A one-dimensional cluster A₂BC with contact forces

The real line holds two bosons A of mass 2, one particle B of mass 3 and one particle C of mass 1. H = Σpᵢ²/2mᵢ + Σgᵢⱼδ(xᵢ − xⱼ) over six pairs (ħ = 1), where g(AA) = 1, g(AB) = −3, g(AC) = −3 and g(BC) = 0. Is A₂BC stable, and where is the bottom E of its spectrum?

Decimal bounds, including those on the margin of stability, are rounded outwards (lower ones down, upper ones up). Percentages come from the printed bounds.

A pair of reduced mass μ has the cusp exp(−κ|x|), with κ = −μg: κ(AA) = −1 × 1 = −1, κ(AB) = 3 × 6/5 = 18/5, κ(AC) = 3 × 2/3 = 2 and κ(BC) = 0 × 3/4 = 0. So AB is bound at −½ × 18/5 × 3 = −27/5 and AC is bound at −½ × 2 × 3 = −3.

Hall–Post: the internal kinetic energy is the sum of the pairs' relative ones with weights (mᵢ + mⱼ)/8, and each weight divides that pair's energy. Dropping the AA repulsion leaves E ≥ −2 × (27/5)/(5/8) − 2 × 3/(3/8) = −832/25 = −33.2800.

Barta: E is at least the least Hψ/ψ of any positive ψ. The product ψ of the six cusps cancels every δ, and decays in each gap at the rate a = Σκ of the pairs spanning it. With vᵢ = −∂ᵢ ln ψ/mᵢ, the six orderings up to reflection have
ordering | a | v | Hψ/ψ = −Σ½mv² | probability, rounded to sum to 1
AABC | 23/5, 56/5, 4 | −23/10, −33/10, 12/5, 4 | −529/100 − 1089/100 − 216/25 − 8 = −1641/50 | 0.1109
AACB | 23/5, 56/5, 36/5 | −23/10, −33/10, 4, 12/5 | −529/100 − 1089/100 − 8 − 216/25 = −1641/50 | 0.0616
ABAC | 23/5, 23/5, 4 | −23/10, 0, 3/10, 4 | −529/100 − 9/100 − 8 = −669/50 | 0.2701
ABCA | 23/5, 23/5, 23/5 | −23/10, 0, 0, 23/10 | −529/100 − 529/100 = −529/50 | 0.2348
ACAB | 23/5, 23/5, 36/5 | −23/10, 0, −13/10, 12/5 | −529/100 − 169/100 − 216/25 = −781/50 | 0.1500
BAAC | 36/5, 23/5, 4 | −12/5, 13/10, 3/10, 4 | −216/25 − 169/100 − 9/100 − 8 = −921/50 | 0.1726
The least value, in AABC and AACB, proves E ≥ −1641/50 = −32.8200. The probabilities go as 1/Πa, and averaging with their unrounded values gives E ≤ −264937/15330 ≤ −17.2822.

The v need not be a gradient. Squaring ∂ᵢ + mᵢvᵢ proves E ≥ −max Σ½mv² whenever the separation speeds of two neighbours, before and after their exchange, add up to at least −2g: −2 for AA, 6 for AB, 6 for AC and 0 for BC. The optimum rounds to this, with v reversed and negated in mirror images.
ordering | v | Σ½mv²
AABC | −1.59, −2.59, 1.78, 2.99 | 18.45885
AACB | −1.59, −2.59, 3, 1.79 | 18.54235
ABAC | −2.8, −0.38, 1.25, 4.23 | 18.56555
ABCA | −3.05, 0.01, 0.01, 3.03 | 18.4836
ACAB | −2.91, −0.84, −0.43, 2.51 | 18.45595
BAAC | −2.35, 1.23, 0.23, 4.16 | 18.50235
In ABAC, for instance, AB has 2.42 + 3.58 = 6 with BAAC, BA has 1.63 + 4.37 = 6 with AABC and AC has 2.98 + 3.02 = 6 with ABCA. Hence E ≥ −18.56555.

For an upper bound, let the rate in a gap depend freely on the two groups that it separates: a = 5.2 for A–ABC, 7.1 for B–A₂C, 4 for C–A₂B, 10.1 for A₂–BC and 5.5 for AB–AC.
ordering | probability, rounded to sum to 1 | v | Σ½mv² | contacts Σga
AABC | 0.1391 | −2.6, −2.45, 61/30, 4 | 26.96 | 5.2 − 30.3 = −25.1
AACB | 0.0783 | −2.6, −2.45, 3, 71/30 | 25.66 | 5.2 − 30.3 = −25.1
ABAC | 0.2553 | −2.6, −0.1, 0.75, 4 | 15.34 | −15.6 − 16.5 − 12 = −44.1
ABCA | 0.1964 | −2.6, −0.1, 0.3, 2.6 | 13.58 | −15.6 − 15.6 = −31.2
ACAB | 0.1439 | −2.6, −0.3, −0.8, 71/30 | 15.85 | −15.6 − 16.5 − 21.3 = −53.4
BAAC | 0.1870 | −71/30, 0.8, 0.75, 4 | 17.60 | −21.3 + 5.5 − 12 = −27.8
The unrounded entries give E ≤ −17.8105, and sums of 3, 8 and 24 such functions, with identical particles told apart and then symmetrized, give −17.8545, −18.0068 and −18.0592 (1.1 s).

Against E ≤ −18.0592, relative gaps are 84% for Hall–Post, 82% for Barta and 2.5% for the unrounded v, whose bound is −18.5040 (20 ms). Dropping the AA repulsion lowers that to −20.609. Uncertified, the optimum's multipliers (and the trial state) give probability 0.232 (0.255) to ABAC, 0.162 (0.178) to ABCA and 0.184 (0.177) to BAAC, the trial state's three likeliest orderings, while ⟨δ⟩ is 1.77 (2.04) for AA, 3.85 (3.80) for AB, 2.62 (2.57) for AC and 2.10 (2.16) for BC.

The same bound on the fragments gives thresholds of at least −9.7741 for C + A₂B, at least −8.8334 for A + ABC, −42/5 for AB + AC, at least −6.1250 for B + A₂C and 0 for A₂ + BC. So A₂BC is stable, by at least 8.2851, or about 46% of |E|.